A moment bootstrap for the Kondo lattice model on the diamond lattice at n = 1/4

Spin-½ electrons move on an infinite three-dimensional lattice with sites A and B in each cell. Each site i also has a localized spin ½, labelled i′. Each cell's bonds, with the far end's cell offset in brackets, are A–B, B–A(1,0,0), B–A(0,1,0), B–A(0,0,1). Each site has four bonds.

  H = −Σ_bonds t T_ij + Σ_sites J_K S_i·S_i′,

with T_ij = Σ_σ (c†_iσ c_jσ + h.c.), n_i = n_i↑ + n_i↓ and S_i the spin at i. Here t = 1 and J_K = −4. There are n = 1/4 electrons per site, or 1/2 per cell, and e is the ground-state energy per site. Which families of operators raise the lower bound on e most?

Bounds on e are rounded outwards (lower ones down, upper ones up), and a tiny safety margin can shift even round values. Gaps and percentages come from the rounded bounds.

For any operators O_a, the matrix ⟨O_a† O_b⟩ is positive semidefinite. The expectation values (moments) of a ground state averaged over the symmetries of H obey this. So the least energy of all symmetric moments that do, and that have the given density, is a lower bound, which a sum of squares certifies. Sites are named by position, so B100 is site B of cell (1,0,0). The equation of motion
  [c↑(A111), H] = −[c↑(B011) + c↑(B101) + c↑(B110) + c↑(B111)] − 2(S(A111′)·σ c(A111))↑
suggests which O to try, with σ the Pauli matrices.

Positive density matrices on single bonds, kept throughout, give e ≥ −1.2501. At that optimum the amplitudes g = ⟨c†_i↑ c_j↑⟩ around the unprimed orbital of a site have Σg² = 4 × 0.125² ≈ 0.063, within Pauli's limit ⟨n↑⟩(1 − ⟨n↑⟩) = 0.125 × 0.875 ≈ 0.109. Operators are taken from windows: those of radius 0 to 2, counted in bonds, around the sites A000 B000 hold 2, 8 and 26 sites. Taking as O every c_i and c†_i in the largest window gives −1.0499. That optimum has Σg² = 4 × 0.100² ≈ 0.040. The orbital is empty, spin up, spin down or doubly occupied with probabilities 0.750, 0.125, 0.125 and 0, for which Cauchy–Schwarz allows 0.125(√0.750 + √0)² ≈ 0.094. Adding b_iσ = (2n_i,−σ − 1)c_iσ and S_i′ c_i gives −0.9933. With windows of radius 0, 1 and 2 this bound is −1.2501, −1.1345 and −0.9933.

Upper bounds come from trial states. Uncorrelated sites, filled at random so as to minimize just the on-site terms, have energy −0.25. A Fermi sea among frozen local spins (a net spin of 0.59 per site) gives e ≤ −0.8767. Separate rods holding 5/8 of the bonds, in matrix-product states of bond dimension 50, give e ≤ −0.7653. A gap is the distance from a lower bound to −0.8767, relative to the energy −0.25 + 0.8767 = 0.6267 gained over the uncorrelated sites.

Each round now tries every remaining family and keeps the best. One-site operators fill the window of radius 2, and the others that of radius 1, which has 7 bonds. Here a pair i, j is a bond; a triple i, j, k is any three connected sites; l is two bonds from i; ñ_i = n_i − 1. Adjoints and all spin components are included, and an index may be primed. The 3-site ρ is the density matrix of the sites A000 B000 A001. A ground state also has ⟨[H, O]⟩ = 0, which is tried for number-conserving O of low degree whose equation needs no new moments. Trials above a size limit were skipped. Each entry is the rise of the rounded lower bound, in percent of the distance 0.1166 from −0.9933 to the upper bound, and 0 stands for anything under 0.05.
family | new moments at first | round 1 | round 2 | round 3 | round 4
{n_i, n_i², S_i S_i′, S_i, c†_i c_j} | 178 | 0 | 0 | 0 | 0.1
{c_i c_i, c_i c_j} | 24 | 0 | 0 | 0 | 0.1
ñ_i c_j | 52 | 0.4 | 0 | 0.1 | 0.2
S_i c_j | 166 | 17.5 | kept | kept | kept
c†_i c_j c_j | 52 | 0.3 | 0.2 | 0.2 | 0.3
ñ_i ñ_j | 4 | 0 | 0 | 0 | 0
S_i b_j | 166 | 6.0 | 0 | 0 | not tried
ñ_i b_j | 52 | 1.0 | 0 | 0 | 0.2
c†_i c_j c_k | 371 | 0 | 0 | 0.1 | not tried
ñ_i c_l | 92 | 0 | 0 | 0 | 0.2
S_i c_l | 318 | 1.4 | 2.0 | kept | kept
3-site ρ | 717 | 0.5 | 1.9 | 1.2 | kept
⟨[H, O]⟩ = 0 | 0 | 0 | 0.2 | 0.3 | 0.2
Once S_i c_j is in, the gain from 3-site ρ grows from 0.5% to 1.9%. Most of what S_i b_j offered in round 1 is also supplied by S_i c_j.

In the ladder each row adds to those above it. The last columns are some uncertified means at one optimum. Sums and limits use their unrounded values.
added | moments | largest matrix | seconds for this solve alone | lower bound | gap | S_i·S_i′ | T_ij | Σg² | its Cauchy–Schwarz limit
bonds only | 36 | 10 | <0.1 | −1.2501 | 60% | 0.063 | 0.500 | 0.063 | 0.094
c_i | 47 | 26 | <0.1 | −1.0499 | 28% | 0.063 | 0.400 | 0.040 | 0.094
{b_i, S_i′ c_i} | 116 | 78 | 0.3 | −0.9933 | 19% | 0.061 | 0.375 | 0.035 | 0.105
S_i c_j | 282 | 106 | 0.9 | −0.9729 | 15% | 0.058 | 0.371 | 0.034 | 0.106
S_i c_l | 668 | 154 | 6 | −0.9706 | 15% | 0.057 | 0.371 | 0.034 | 0.107
3-site ρ | 1343 | 154 | 20 | −0.9692 | 15% | 0.057 | 0.370 | 0.034 | 0.107
c†_i c_j c_j | 1421 | 168 | 19 | −0.9689 | 15% | 0.057 | 0.370 | 0.034 | 0.107

From the bound −0.9689 after round 4, leaving out c_i costs 0.1005; {b_i, S_i′ c_i} costs 0.0329; S_i c_j costs 0.0211; S_i c_l costs 0.0016; 3-site ρ costs 0.0015; c†_i c_j c_j costs 0.0003.

The gap 0.0922 of the best bound splits among the terms of H by the difference of their uncertified means:
term | coefficient per site | mean in the bound | in the best trial state | part of the gap
S_i·S_i′ | −4 | 0.0570 | 0.0593 | −0.009
T_ij | −2 | 0.3704 | 0.3199 | 0.101

Result: −0.9689 ≤ e ≤ −0.8767, a gap of 15%.